The Ising ferromagnet in a field on a two-dimensional net with coordination 2, 3 and 4, from its Lee–Yang zeros

The infinite net has sites A to E in each cell (r₁,r₂). The bonds are A–C(−1,0), A–D, A–D(0,−1), B–C, B–D, B–D(0,−1), C–E, C–E(0,−1) and their translates, where a bare letter means cell 0. Relative to all spins up, each bond of unlike spins has weight u = e^(−2βJ) = 1/3, and each down spin z = e^(−2βh) = 2/3. Bound p = lim (ln Z)/N per site.

Bounds, including that on the zeros' angle, are rounded outwards (lower ones down, upper ones up). Gaps come from the printed numbers.

By Lee and Yang all zeros lie at z = e^(iθ), so p is the mean of g(x) = ½ ln(1/9 + (2/3)x) over x = 2 − 2cos θ in [0, 4], and g's derivatives alternate in sign. The cluster expansion p = Σ bₖzᵏ gives cₖ = ⟨cos kθ⟩ = −k bₖ, and then ⟨x⟩ = 2 − 2c₁, ⟨x²⟩ = 6 − 8c₁ + 2c₂, and so on.

A cell has one site of coordination 2, two sites of coordination 3 and two sites of coordination 4, eight bonds, no triangles and one four-ring. Expanding the density of down spins on Weitz's tree of self-avoiding walks gives, per cell of five sites:
5b₁ = u² + 2u³ + 2u⁴, so c₁ = −17/405
5b₂ = (3/2)u⁴ + 6u⁵ − 3u⁶ − 6u⁷ − u⁸, so c₂ = −95/6561
5b₃ = u⁴ + 4u⁵ + (13/3)u⁶ − 2u⁷ − 21u⁸ − (40/3)u⁹ + 16u¹⁰ + 12u¹¹ + (2/3)u¹², so c₃ ≈ −0.01818
5b₄ = 2u⁵ + 3u⁶ + 6u⁷ + (35/4)u⁸ − 54u⁹ − 81u¹⁰ + 74u¹¹ + (269/2)u¹² − 8u¹³ − 66u¹⁴ − 20u¹⁵ − (1/2)u¹⁶, so c₄ ≈ −0.01037
5b₅ = 2u⁶ + 12u⁷ + 25u⁸ − 22u⁹ − (654/5)u¹⁰ − 198u¹¹ + 131u¹² + 680u¹³ + 203u¹⁴ − (3598/5)u¹⁵ − 432u¹⁶ + 218u¹⁷ + 202u¹⁸ + 30u¹⁹ + (2/5)u²⁰, so c₅ ≈ −0.008248
5b₆ = 4u⁷ + (71/2)u⁸ + 38u⁹ − 101u¹⁰ − 298u¹¹ − (947/2)u¹² + 204u¹³ + 2412u¹⁴ + 1848u¹⁵ − (7275/2)u¹⁶ − 4594u¹⁷ + 1743u¹⁸ + 4038u¹⁹ + 524u²⁰ − 1198u²¹ − 503u²² − 42u²³ − (1/3)u²⁴, so c₆ ≈ −0.006643
The next cₖ are about −0.00589, −0.00555, −0.00502, −0.00472, −0.00436, −0.00410, −0.00387, −0.00364.

For k = 0, 1, …, the moments mₖ = ⟨xᵏ⟩ begin 1, 844/405, 206896/32805, then about 21.1219, 74.1605, 267.600. The means of (4 − x)xᵏ begin 776/405, 13312/6561, then about 4.10551, 10.3269, 29.0422. These means, and the rules and series below, use the unrounded cₖ.

A Gauss, Radau or Lobatto rule replaces the spectrum by a few weighted nodes with the same moments up to order K, fixing none, one or both ends of x's range as nodes. The others are the roots of a polynomial that is orthogonal under the weight which vanishes at those ends. The rule integrates a Hermite interpolant of g, whose remainder has one sign, so rules with a node at 0 give lower bounds and the others upper bounds.
K = 1: Lobatto gives (194/405) g(0) + (211/405) g(4) ≈ −0.5262 + 0.2661, so p ≥ −0.261.
   Gauss gives g(844/405), so p ≤ 0.203.
K = 2: Radau gives 0.31141 g(0) + 0.68859 g(3.0264) ≈ −0.342 + 0.260, so p ≥ −0.082.
   Radau gives 0.6515 g(1.059) + 0.3485 g(4) ≈ −0.0658 + 0.1780, so p ≤ 0.113.
K = 3: Lobatto gives 0.2283 g(0) + 0.5073 g(1639/810) + 0.2644 g(4) ≈ −0.251 + 0.096 + 0.135, so p ≥ −0.020.
   Gauss, from the roots of x² − 4.0625x + 2.1592, gives 0.4812 g(0.6288) + 0.5188 g(3.434) ≈ −0.1526 + 0.2271, so p ≤ 0.075.
K = 4: Radau, from the roots of x² − 5.031x + 5.090, gives 0.1793 g(0) + 0.4016 g(1.403) + 0.4191 g(3.628) ≈ −0.197 + 0.009 + 0.194, so p ≥ 0.006.
   Radau, from the roots of x² − 3.05546x + 1.09282, gives 0.37954 g(0.4137) + 0.40854 g(2.642) + 0.21192 g(4) ≈ −0.1802 + 0.1281 + 0.1083, so p ≤ 0.057.

Gaps are relative to the last row's midpoint, p ≈ 0.0339, and some odd K are skipped.
K | p ≥ | p ≤ | gap/p
5 | 0.019 | 0.047 | 83%
6 | 0.025 | 0.042 | 50%
7 | 0.0292 | 0.0383 | 27%
8 | 0.0311 | 0.0365 | 16%
10 | 0.0329 | 0.0349 | 5.9%
12 | 0.03356 | 0.03429 | 2.2%
14 | 0.03379 | 0.03407 | 0.83%
These rules and 14 exact moments took 5 s. Up to K = 3 the lower rules don't beat the trivial p ≥ 0. The cluster expansion begins with about 0.027984 + 0.0032177 + 0.0017954 + 0.00051193 ≈ 0.03351. Over a range of z, until the bounds grow wide, K = 8 gives:
z | p ≥ | p ≤
1/10 | 0.004276 | 0.004277
1/4 | 0.011052 | 0.011054
1/2 | 0.02358 | 0.02400
2/3 | 0.0311 | 0.0365

The magnetization is M = ⟨(5/9)/(1/9 + (2/3)x)⟩. That function's derivatives have the opposite signs, so the K = 14 rules swap sides and give 0.9071 ≤ M ≤ 0.9154. The lowest node of the upper rule for p, x = 0.0487, proves that zeros come within 0.222 radians of z = 1.